Bazley against Temple for masses 3, 1 and 200 and charges −3/4, −1 and 4

In the 3D continuum (ħ = 1), three particles with masses 3, 1 and 200 and charges −3/4, −1 and 4 have
H = p₁²/6 + p₂²/2 + p₃²/400 + 3/(4r₁₂) − 3/r₁₃ − 4/r₂₃.
E is the bottom of the spectrum at zero total momentum.

Final and intermediate bounds are rounded outwards (lower ones down, upper ones up), with the masses around a fixed centre rounded up. Gaps come from the printed bounds.

1. Bazley's projection. Since p₃² = (p₁ + p₂)² = p₁²/2 − p₂² + 2((1/2)p₁ + p₂)², the kinetic energy is at least that of masses 2.98 and 1.01 around a fixed centre. Without 3/(4r₁₂) the ground state is exp(−8.94r₁₃ − 4.04r₂₃), at −13.41 − 8.08 = −21.49, and the next level is 6.06 higher. That alone gives E ≥ −21.49. The bare ground state has ⟨r₁₂⟩ = 3/17.88 + 3/8.08 − (3·8.94² + 7·8.94·4.04 + 3·4.04²)/(2·12.98³) ≤ 0.4153, so by Cauchy–Schwarz 3/(4r₁₂) is at least (3/4)/0.4153 times its projector. That lifts this one state and leaves the next level where it is.
E ≥ −21.49 + min((3/4)/0.4153, 6.06) ≥ −19.685. It also shows that H's second level is at least −15.43.

2. Unscreened exponents. For ψ = exp(−8.87r₁₃ − 3.98r₂₃),
Hψ/ψ = −255231719/12000000 + 61/(60000r₁₃) − 0.0001/r₂₃ + 3/(4r₁₂) − 0.176513·cos θ, with θ the angle at 3.
1/r₁₃ has mean and standard deviation 8.87, and 1/r₂₃ has 3.98; cos θ has mean 0 and variance 1/3. These are independent. Particle 2's cloud has the potential 1/r − (3.98 + 1/r)e^(−7.96r), and ⟨1/r₁₂²⟩ = ∫k dk/((1 + k²/314.7076)(1 + k²/63.3616))².
⟨1/r₁₂⟩ = 8.87·3.98·(8.87² + 3·8.87·3.98 + 3.98²)/12.85³ ≈ 3.33464
⟨1/r₁₂²⟩ = 2·35.3026²·94.5173/62.8365² − 8·35.3026⁴·ln(8.87/3.98)/62.8365³ ≈ 19.5312, so Var(1/r₁₂) ≈ 8.4114
⟨1/(r₁₂r₁₃)⟩ = 8.87²·3.98·16.83/12.85² ≈ 31.9160, so their covariance is about 2.3377
⟨1/(r₁₂r₂₃)⟩ = 3.98²·8.87·21.72/12.85² ≈ 18.4818, so their covariance is about 5.2099
⟨cos θ/r₁₂⟩ = 35.3026²/12.85³ ≈ 0.58736
H's mean is −255231719/12000000 + (61/60000)·8.87 − 0.0001·3.98 + (3/4)·3.33464, between −18.760 and −18.759, so E ≤ −18.759. Its variance, about ((61/60000)·8.87)² + (0.0001·3.98)² + 0.176513²/3 + (9/16)·8.4114 + 0.001525·2.3377 − 0.00015·5.2099 − 0.2647695·0.58736, is at most 4.590.
Temple's inequality, mean − variance/(second level − mean), gives E ≥ −18.760 − 4.590/(18.759 − 15.43) ≥ −20.139.

3. Screened exponents. For ψ = exp(−8.7r₁₃ − 3.5r₂₃),
Hψ/ψ = −18.95985 − 0.0565/r₁₃ − 0.4825/r₂₃ + 3/(4r₁₂) − 0.15225·cos θ.
1/r₁₃ has mean and standard deviation 8.7, and 1/r₂₃ has 3.5.
⟨1/r₁₂⟩ = 8.7·3.5·(8.7² + 3·8.7·3.5 + 3.5²)/12.2³ ≈ 3.00652
⟨1/r₁₂²⟩ = 2·30.45²·87.94/63.44² − 8·30.45⁴·ln(8.7/3.5)/63.44³ ≈ 15.9918, so Var(1/r₁₂) ≈ 6.9526
⟨1/(r₁₂r₁₃)⟩ = 8.7²·3.5·15.7/12.2² ≈ 27.9439, so their covariance is about 1.7872
⟨1/(r₁₂r₂₃)⟩ = 3.5²·8.7·20.9/12.2² ≈ 14.9652, so their covariance is about 4.4424
⟨cos θ/r₁₂⟩ = 30.45²/12.2³ ≈ 0.51062
H's mean is −18.95985 − 0.0565·8.7 − 0.4825·3.5 + (3/4)·3.00652, between −18.886 and −18.885, so E ≤ −18.885. Its variance, about (0.0565·8.7)² + (0.4825·3.5)² + 0.15225²/3 + (9/16)·6.9526 − 0.08475·1.7872 − 0.72375·4.4424 − 0.228375·0.51062, is at most 3.529.
Temple's inequality gives E ≥ −18.886 − 3.529/(18.885 − 15.43) ≥ −19.908.

4. Retuned exponents, aimed at Temple's bound. For ψ = exp(−8.8r₁₃ − 3.7r₂₃),
Hψ/ψ = −2397539/120000 − 17/(750r₁₃) − 0.2815/r₂₃ + 3/(4r₁₂) − 0.1628·cos θ.
1/r₁₃ has mean and standard deviation 8.8, and 1/r₂₃ has 3.7.
⟨1/r₁₂⟩ = 8.8·3.7·(8.8² + 3·8.8·3.7 + 3.7²)/12.5³ ≈ 3.1475986
⟨1/r₁₂²⟩ = 2·32.56²·91.13/63.75² − 8·32.56⁴·ln(8.8/3.7)/63.75³ ≈ 17.475726, so Var(1/r₁₂) ≈ 7.5683
⟨1/(r₁₂r₁₃)⟩ = 8.8²·3.7·16.2/12.5² ≈ 29.707223, so their covariance is about 2.0084
⟨1/(r₁₂r₂₃)⟩ = 3.7²·8.8·21.3/12.5² ≈ 16.422743, so their covariance is about 4.7766
⟨cos θ/r₁₂⟩ = 32.56²/12.5³ ≈ 0.54280
H's mean is −2397539/120000 − (17/750)·8.8 − 0.2815·3.7 + (3/4)·3.1475986, between −18.860 and −18.859, so E ≤ −18.859. Its variance, about ((17/750)·8.8)² + (0.2815·3.7)² + 0.1628²/3 + (9/16)·7.5683 − 0.034·2.0084 − 0.42225·4.7766 − 0.2442·0.54280, is at most 3.173.
Temple's inequality gives E ≥ −18.860 − 3.173/(18.859 − 15.43) ≥ −19.786.

Result: −19.685 ≤ E ≤ −18.885. Relative to the trial state's total binding, 18.885, the gaps are 13.8% (no repulsion), 4.2% (Bazley), 6.6% (Temple, unscreened exponents), 5.4% (Temple, screened exponents) and 4.8% (Temple, retuned exponents). A large basis gives −18.913 (uncertified), 0.772 above the lower bound and 0.028 below the upper. By Eckart's inequality, the ground state's weight in exp(−8.7r₁₃ − 3.5r₂₃) is at least (18.885 − 15.43)/(19.685 − 15.43) ≥ 0.81.

Second case. Three particles with masses 3, 1 and 200 and charges −1, −1 and 6 have
H = p₁²/6 + p₂²/2 + p₃²/400 + 1/r₁₂ − 6/r₁₃ − 6/r₂₃.

1. Bazley's projection. Since p₃² = (p₁ + p₂)² = 2p₁²/3 − 2p₂² + 3((1/3)p₁ + p₂)², the kinetic energy is at least that of masses 2.98 and 1.02 around a fixed centre. Without 1/r₁₂ the ground state is exp(−17.88r₁₃ − 6.12r₂₃), at −53.64 − 18.36 = −72, and the next level is 13.77 higher. That alone gives E ≥ −72. The bare ground state has ⟨r₁₂⟩ = 3/35.76 + 3/12.24 − (3·17.88² + 7·17.88·6.12 + 3·6.12²)/(2·24³) ≤ 0.2626, so by Cauchy–Schwarz 1/r₁₂ is at least 1/0.2626 times its projector.
E ≥ −72 + min(1/0.2626, 13.77) ≥ −68.192. It also shows that H's second level is at least −58.23.

2. Unscreened exponents. For ψ = exp(−17.7r₁₃ − 5.97r₂₃),
Hψ/ψ = −70.90777725 − 0.0115/r₁₃ − 0.00015/r₂₃ + 1/r₁₂ − 0.528345·cos θ, with θ the angle at 3.
1/r₁₃ has mean and standard deviation 17.7, and 1/r₂₃ has 5.97; cos θ has mean 0 and variance 1/3. These are independent. Particle 2's cloud has the potential 1/r − (5.97 + 1/r)e^(−11.94r), and ⟨1/r₁₂²⟩ = ∫k dk/((1 + k²/1253.16)(1 + k²/142.5636))².
⟨1/r₁₂⟩ = 17.7·5.97·(17.7² + 3·17.7·5.97 + 5.97²)/23.67³ ≈ 5.30624
⟨1/r₁₂²⟩ = 2·105.669²·348.9309/277.6491² − 8·105.669⁴·ln(17.7/5.97)/277.6491³ ≈ 50.4352, so Var(1/r₁₂) ≈ 22.279
⟨1/(r₁₂r₁₃)⟩ = 17.7²·5.97·29.64/23.67² ≈ 98.9470, so their covariance is about 5.0266
⟨1/(r₁₂r₂₃)⟩ = 5.97²·17.7·41.37/23.67² ≈ 46.5812, so their covariance is about 14.903
⟨cos θ/r₁₂⟩ = 105.669²/23.67³ ≈ 0.84198
H's mean is −70.90777725 − 0.0115·17.7 − 0.00015·5.97 + 5.30624, between −65.806 and −65.805, so E ≤ −65.805. Its variance, about (0.0115·17.7)² + (0.00015·5.97)² + 0.528345²/3 + 22.279 − 0.023·5.0266 − 0.0003·14.903 − 1.05669·0.84198, is at most 21.41.
Temple's inequality, mean − variance/(second level − mean), gives E ≥ −65.806 − 21.41/(65.805 − 58.23) ≥ −68.633.

3. Screened exponents. For ψ = exp(−17.6r₁₃ − 5.2r₂₃),
Hψ/ψ = −98983/1500 − 17/(375r₁₃) − 0.774/r₂₃ + 1/r₁₂ − 0.4576·cos θ.
1/r₁₃ has mean and standard deviation 17.6, and 1/r₂₃ has 5.2.
⟨1/r₁₂⟩ = 17.6·5.2·(17.6² + 3·17.6·5.2 + 5.2²)/22.8³ ≈ 4.72072
⟨1/r₁₂²⟩ = 2·91.52²·336.8/282.72² − 8·91.52⁴·ln(17.6/5.2)/282.72³ ≈ 40.3052, so Var(1/r₁₂) ≈ 18.020
⟨1/(r₁₂r₁₃)⟩ = 17.6²·5.2·28/22.8² ≈ 86.7595, so their covariance is about 3.6748
⟨1/(r₁₂r₂₃)⟩ = 5.2²·17.6·40.4/22.8² ≈ 36.9855, so their covariance is about 12.438
⟨cos θ/r₁₂⟩ = 91.52²/22.8³ ≈ 0.70669
H's mean is −98983/1500 − (17/375)·17.6 − 0.774·5.2 + 4.72072, between −66.091 and −66.090, so E ≤ −66.090. Its variance, about ((17/375)·17.6)² + (0.774·5.2)² + 0.4576²/3 + 18.020 − (34/375)·3.6748 − 1.548·12.438 − 0.9152·0.70669, is at most 14.70.
Temple's inequality gives E ≥ −66.091 − 14.70/(66.090 − 58.23) ≥ −67.962.

4. Retuned exponents, aimed at Temple's bound. For ψ = exp(−17.7r₁₃ − 5.5r₂₃),
Hψ/ψ = −68.19885 − 0.0115/r₁₃ − 0.4725/r₂₃ + 1/r₁₂ − 0.48675·cos θ.
1/r₁₃ has mean and standard deviation 17.7, and 1/r₂₃ has 5.5.
⟨1/r₁₂⟩ = 17.7·5.5·(17.7² + 3·17.7·5.5 + 5.5²)/23.2³ ≈ 4.95506
⟨1/r₁₂²⟩ = 2·97.35²·343.54/283.04² − 8·97.35⁴·ln(17.7/5.5)/283.04³ ≈ 44.2429, so Var(1/r₁₂) ≈ 19.690
⟨1/(r₁₂r₁₃)⟩ = 17.7²·5.5·28.7/23.2² ≈ 91.8788, so their covariance is about 4.1742
⟨1/(r₁₂r₂₃)⟩ = 5.5²·17.7·40.9/23.2² ≈ 40.6861, so their covariance is about 13.433
⟨cos θ/r₁₂⟩ = 97.35²/23.2³ ≈ 0.75894
H's mean is −68.19885 − 0.0115·17.7 − 0.4725·5.5 + 4.95506, between −66.047 and −66.046, so E ≤ −66.046. Its variance, about (0.0115·17.7)² + (0.4725·5.5)² + 0.48675²/3 + 19.690 − 0.023·4.1742 − 0.945·13.433 − 0.9735·0.75894, is at most 13.04.
Temple's inequality gives E ≥ −66.047 − 13.04/(66.046 − 58.23) ≥ −67.716.

Result: −67.716 ≤ E ≤ −66.090. Relative to the trial state's total binding, 66.090, the gaps are 8.9% (no repulsion), 3.2% (Bazley), 3.8% (Temple, unscreened exponents), 2.8% (Temple, screened exponents) and 2.5% (Temple, retuned exponents). A large basis gives −66.122 (uncertified). By Eckart's inequality, the ground state's weight in exp(−17.6r₁₃ − 5.2r₂₃) is at least (66.090 − 58.23)/(67.716 − 58.23) ≥ 0.82.